Stacking of close-packed layers, with J₁, J₂ and J₃

An infinite stack of close-packed layers has each layer in position A, B or C, unlike the one below. Let σᵢ = +1 if the step to layer i is A→B, B→C or C→A, and −1 otherwise. The energy is the sum over i of w = −J₁σᵢ₋₁σᵢ − J₂σᵢ₋₂σᵢ − J₃σᵢ₋₃σᵢ. Bound the least energy per layer, E₀, over all sequences, for (J₁, J₂, J₃) = (−1, −2, −1), (3, −3, −1) and (−5, −1, 1).

Call a layer h if its two neighbours have the same position, and c otherwise. Then σ changes sign exactly at the h layers, so the letters fix every term. A sequence is a walk v → v′ on 4 states, the last two symbols, and w(x) is the cost of appending x. For any function u, u(v′) − u(v) telescopes, so E₀ ≥ min [w + u(v′) − u(v)] over all steps. Any cycle's mean cost is an upper bound, and the best u reaches the minimum mean cycle.

For (−1, −2, −1), no step is cheaper than appending h to cc, so E₀ ≥ −1 − 2 − 1 = −4. Let fₖ(v) = min [w + fₖ₋₁(v′)], with f₀ = 0, be the least cost of k steps from v.

v | w(c) | w(h) | f₁ | f₂ | f₃ | f₄
cc | 4 | −4 | −4 | −6 | −8 | −10
ch | −2 | 2 | −2 | −4 | −6 | −8
hc | 2 | −2 | −2 | −4 | −6 | −8
hh | 0 | 0 | 0 | −2 | −4 | −6

Cutting the walk into free pieces of k steps gives E₀ ≥ min fₖ/k = −4, −3, −8/3, −5/2. Karp's algorithm finds the cycle (ch) = 4H, which gives E₀ ≤ −2, leaving gaps of 33%, 17%, 11%, 8.3%. Gaps are relative to the full range of the energy per layer, from the minimum to the maximum mean cycle, 6. Take u = min [fₖ + 2k] over k = 0 to 4. Then no excess Δ = w + u(v′) − u(v) + 2 is negative:

v | u | Δ(c) | Δ(h)
cc | −2 | 6 | 0
ch | 0 | 0 | 4
hc | 0 | 2 | 0
hh | 0 | 2 | 2

Δ vanishes along ch → hc → ch, which repeats (ch), the polytype 4H with layers ABCB, so E₀ = J₂ = −2. No other cycle ties. A cheapest fault, …(ch) cch (ch)…, pays 2 on hc → cc. Now vary J₃ alone. As E₀ is concave, certificates at the crossings and limits (not shown) prove the whole table.

a ground state | E₀ | range
(cch) = 6H | (3J₃ − 1)/3 | J₃ ≤ −5/3
(ch) = 4H | −2 | −5/3 ≤ J₃ ≤ 1
(chh) = 9R | −1 − J₃ | J₃ ≥ 1

For (3, −3, −1), no step is cheaper than appending c to ch, so E₀ ≥ −3 − 3 − 1 = −7.

v | w(c) | w(h) | f₁ | f₂ | f₃ | f₄
cc | 1 | −1 | −1 | −8 | −9 | −14
ch | −7 | 7 | −7 | −8 | −13 | −16
hc | −1 | 1 | −1 | −6 | −9 | −12
hh | −5 | 5 | −5 | −6 | −11 | −14

So E₀ ≥ min fₖ/k = −7, −4, −13/3, −4. Karp's algorithm finds the cycle (ch) = 4H, which gives E₀ ≤ −3, leaving gaps of 50%, 13%, 17%, 13%. Gaps are relative to the full range, 8. Take u = min [fₖ + 3k] over k = 0 to 4. Then no excess Δ = w + u(v′) − u(v) + 3 is negative:

v | u | Δ(c) | Δ(h)
cc | −2 | 4 | 0
ch | −4 | 0 | 12
hc | 0 | 0 | 0
hh | −2 | 0 | 8

Δ vanishes along ch → hc → ch, which repeats (ch), the polytype 4H with layers ABCB, so E₀ = J₂ = −3. Other cycles, such as (cch) = 6H, have no excess either. In all, 4 steps on 3 states lie on such cycles. The largest eigenvalue of their adjacency matrix is the root 1.3247 of x³ − x − 1, whose logarithm, 0.281, is the residual entropy per layer. Now vary J₃ alone.

a ground state | E₀ | range
(cch) = 6H | J₃ − 2 | J₃ ≤ −1
(ch) = 4H | −3 | −1 ≤ J₃ ≤ 3
(c) = 3C | −J₃ | J₃ ≥ 3

For (−5, −1, 1), no step is cheaper than appending h to hc, so E₀ ≥ −5 − 1 − 1 = −7.

v | w(c) | w(h) | f₁ | f₂ | f₃ | f₄
cc | 5 | −5 | −5 | −10 | −13 | −16
ch | 5 | −5 | −5 | −8 | −11 | −14
hc | 7 | −7 | −7 | −12 | −15 | −18
hh | 3 | −3 | −3 | −6 | −9 | −12

So E₀ ≥ min fₖ/k = −7, −6, −5, −9/2. Karp's algorithm finds the cycle (h) = 2H, which gives E₀ ≤ −3, leaving gaps of 50%, 38%, 25%, 19%. Gaps are relative to the full range, 8. Take u = min [fₖ + 3k] over k = 0 to 4. Then no excess Δ = w + u(v′) − u(v) + 3 is negative:

v | u | Δ(c) | Δ(h)
cc | −4 | 8 | 0
ch | −2 | 4 | 0
hc | −6 | 12 | 0
hh | 0 | 0 | 0

Δ vanishes along hh → hh, which repeats (h), the polytype 2H with layers AB, so E₀ = J₁ − J₂ + J₃ = −3. Other cycles, such as (chh) = 9R, have no excess either. In all, 4 steps on 3 states lie on such cycles. The largest eigenvalue of their adjacency matrix is the root 1.4656 of x³ − x² − 1, whose logarithm, 0.382, is the residual entropy per layer. Now vary J₂ alone.

a ground state | E₀ | range
(ch) = 4H | J₂ | J₂ ≤ −4
(chh) = 9R | (J₂ − 8)/3 | −4 ≤ J₂ ≤ −1
(h) = 2H | −4 − J₂ | J₂ ≥ −1